Casimir bounds for Ni₇Cr₂ as a pair of 4-rings joined through a linking site

Sites 1, 2, 4, 5, 6, 8, 9 are Ni²⁺ (s = 1); sites 3, 7 are Cr³⁺ (s = 3/2). H = Σ J Sᵢ·Sⱼ over 10 bonds (model values, cm⁻¹):
J = 20 on 2–3, 3–4, 6–7, 7–8
J = 10 on 1–2, 1–4, 1–9, 5–6, 5–8, 5–9
Bound E₀, the lowest of its 34,992 energies, by splitting H into solvable pieces.

Bounds are rounded outwards (lower ones down, upper ones up). Gaps, the slack and its shares come from the printed numbers.

If H is a sum of pieces, E₀ is at least the sum of their lowest eigenvalues. S(A) sums the spins on the sites A, so S(A)² = Σ s(s+1) + 2Σ Sᵢ·Sⱼ. Two such spins of sizes a and b, coupled to c (written a ⊗ b → c), have S(A)·S(B) = [c(c+1) − a(a+1) − b(b+1)]/2. Images are under the 8 symmetries generated by (6 8), (2 4) and (1 5)(2 6)(3 7)(4 8).

Minimizing each bond, E₀ ≥ −6×10×1×(1 + 1) − 4×20×1×(3/2 + 1) = −320. That would need S₁·S(2,4,9) = −3×2 = −6, below its minimum −4.

A star is a site with some of its neighbours. A linear program shares the couplings among stars:
  10 S₁·S(2,4,9) ≥ −10×1×(3 + 1) = −40; likewise S₅·S(6,8,9)
  20 S₃·S(2,4) ≥ −20×(3/2)×(2 + 1) = −90; likewise S₇·S(6,8)
So E₀ ≥ −2×40 − 2×90 = −260. Bicliques such as S(1,3)·S(2,4) gain nothing.

Any state's mean energy bounds E₀ from above. A collinear state with 2, 4, 6, 8, 9 down satisfies every bond and gives −4×30 − 6×10 = −180. In a coupled state Sᵢ acts as gᵢS(A) (projection theorem), with g = 1 at first. Joining A to B adds the energy K times the product S(A)·S(B), where K = Σ J gᵢgⱼ over the bonds between them:
  Align S(2,4) to 2: g = 1/2.
  Align S(6,8) to 2: g = 1/2.
  S(2,4) with S₃, 2 ⊗ 3/2 → 1/2: product (0.75 − 6 − 3.75)/2 = −4.5, K = 2×20×(1/2) = 20, energy −90; g scales by (6 − 4.5)/0.75 = 2 and −1.
  S₁ with S(2,3,4), 1 ⊗ 1/2 → 1/2: product (0.75 − 2 − 0.75)/2 = −1, K = 2×10 = 20, energy −20; g scales by (2 − 1)/0.75 = 4/3 and −1/3.
  S(6,8) with S₇, 2 ⊗ 3/2 → 1/2: product (0.75 − 6 − 3.75)/2 = −4.5, K = 2×20×(1/2) = 20, energy −90; g scales by (6 − 4.5)/0.75 = 2 and −1.
  S₅ with S(6,7,8), 1 ⊗ 1/2 → 1/2: product (0.75 − 2 − 0.75)/2 = −1, K = 2×10 = 20, energy −20; g scales by (2 − 1)/0.75 = 4/3 and −1/3.
  S(5,6,7,8) with S₉, 1/2 ⊗ 1 → 1/2: product (0.75 − 0.75 − 2)/2 = −1, K = 10×(4/3) = 40/3, energy −40/3; g scales by (0.75 − 1)/0.75 = −1/3 and 4/3.
  S(1,2,3,4) with S(5…9), 1/2 ⊗ 1/2 → 0: product (0 − 0.75 − 0.75)/2 = −0.75, K = 10×(4/3)×(4/3) = 160/9, energy −40/3.
So E₀ ≤ −2×90 − 2×20 − 2×40/3 = −740/3, with S = 0.

method | certified E₀ | relative gap to −251.74
10 bonds | ≥ −320.00 | 27%
+ 15 stars | ≥ −260.00 | 3.3%
+ 2 bicliques | ≥ −260.00 | 3.3%
+ mixtures of S(A)², S(B)², S(A)·S(B) (0.1 s) | ≥ −260.00 | 3.3%
SDP, ⟨O†O⟩ ≥ 0 for O linear in the spins (13 moments, <0.1 s) | ≥ −339.09 | 35%
SDP, O quadratic (181 moments, 0.1 s) | ≥ −252.08 | 0.14%
collinear | ≤ −180.00 | 28%
coupled | ≤ −246.66 | 2.0%
diagonalization (blocks ≤ 1100, 1 s) | −251.75 to −251.74 | 0

Uncertified ⟨Sᵢ·Sⱼ⟩, averaged over images, in the ground state (coupled state in brackets): −1.18 (−1.00) on 1–2, −1.36 (−1.33) on 1–9, −2.22 (−2.25) on 2–3. The last split's slack, −251.74 + 260 = 8.26, divides among its pieces by how far their means in that state (from unrounded correlations) exceed their minima:
piece | mean | minimum | share with images
10 S₁·S(2,4,9) | −37.1 | −40 | 70%
20 S₃·S(2,4) | −88.78 | −90 | 30%

Diagonalization finds S = 0 for the ground state. It puts other total spins, led by 1, above −243.05, so at least 8.69 cm⁻¹ higher.